A particle in a convex heptagon

The vertices are A(0, 0), B(3, 0), C(9, 1), D(7, 4), E(5, 5), F(3, 5) and G(1, 4). Bound the lowest eigenvalue λ of the continuum −∇² with hard walls.

Bounds are rounded outwards (lower ones down, upper ones up), and mean energies are rounded up. Gaps and errors come from the printed bounds.

Each side has a linear function d that vanishes on it, and a point's distance from it is d/|∇d|.

side | function | length | value at (4, 3) | length/distance
AB | d₁ = y | 3 | 3 | 1
BC | d₂ = 6y + 3 − x | √37 | 17 | 37/17
CD | d₃ = 29 − 3x − 2y | √13 | 11 | 13/11
DE | d₄ = 15 − x − 2y | √5 | 5 | 1
EF | d₅ = 5 − y | 2 | 2 | 1
FG | d₆ = x + 7 − 2y | √5 | 5 | 1
GA | d₇ = 4x − y | √17 | 13 | 17/13

The area is S = 32, the perimeter P = 23.284, and the last column adds up to Q = 8.6660. As d₂ + 4d₅ + d₆ = 30, the inradius is R ≤ 30/(√37 + 4 + √5) ≤ 2.436. With j = 2.4048255… the first zero of J₀, the classical inequalities for convex regions give:

name | inequality | bound
Hersch | λ ≥ (π/2R)² | 0.4158
Makai | λ ≥ (πP/4S)² | 0.3265
Faber–Krahn | λ ≥ πj²/S | 0.5677
Pólya–Szegő | λ ≤ j²Q/2S | 0.7831
Pólya | λ ≤ (πP/2S)² | 1.307

Next, |∇ψ|² = (1/10)(∂xψ − 3∂yψ)² + (1/10)(3∂xψ + ∂yψ)². The longest chords in these directions are (30/19)×(1, −3) (between F and (87/19, 5/19)) and (29/11)×(3, 1) (between A and (87/11, 29/11)). On a chord t×v, the squared derivative along v costs at least π²/t², so λ ≥ π²(361/9000 + 121/8410) ≥ 0.5378.

Barta's bound is the infimum of −∇²φ/φ for a positive φ. With φ = d₂ d₃^0.9 d₄^0.1 d₅^0.6 d₇ that ratio is

1.17/d₃² + 0.45/d₄² + 0.24/d₅² + 16.2/(d₂d₃) + 2.2/(d₂d₄) + 7.2/(d₂d₅) + 20/(d₂d₇) − 1.26/(d₃d₄) − 2.16/(d₃d₅) + 18/(d₃d₇) − 0.24/(d₄d₅) + 0.4/(d₄d₇) − 1.2/(d₅d₇).

Exact Bernstein coefficients on 33 triangles show it to be at least 0.44. At (4, 3.2), where d = (3.2, 18.2, 10.6, 4.6, 1.8, 4.6, 12.8), it is 0.4410. This bound is below Faber–Krahn's.

Crouzeix–Raviart elements prove λ₂ ≥ 1.30, so Temple's bound is mean − variance/(1.30 − mean). The trial states are d₁d₂d₃d₄d₅d₆d₇ times a polynomial. The mean energy and variance below belong to the polynomial that is best for Temple, and Rayleigh's upper bound has its own.

degree | terms | mean | variance | Temple | Rayleigh | gap/Rayleigh | time
0 | 1 | 0.8803 | 0.952 | no bound | 0.8803 | – | 8 ms
1 | 3 | 0.8180 | 0.698 | no bound | 0.8167 | – | 10 ms
2 | 6 | 0.7498 | 0.523 | no bound | 0.7238 | – | 10 ms
4 | 15 | 0.7288 | 0.443 | no bound | 0.6908 | – | 20 ms
6 | 28 | 0.7250 | 0.366 | 0.0884 | 0.6797 | 87% | 30 ms
8 | 45 | 0.7222 | 0.30215 | 0.1992 | 0.6759 | 71% | 50 ms

Lehmann–Goerisch with 971 quintic finite-element functions gives 0.6730140 ≤ λ ≤ 0.6730147. Measured from the latter, Temple's error at degree 8 is about 160 times Rayleigh's. At B, with 170.5°, ψ grows as r^1.06, but these polynomials as r².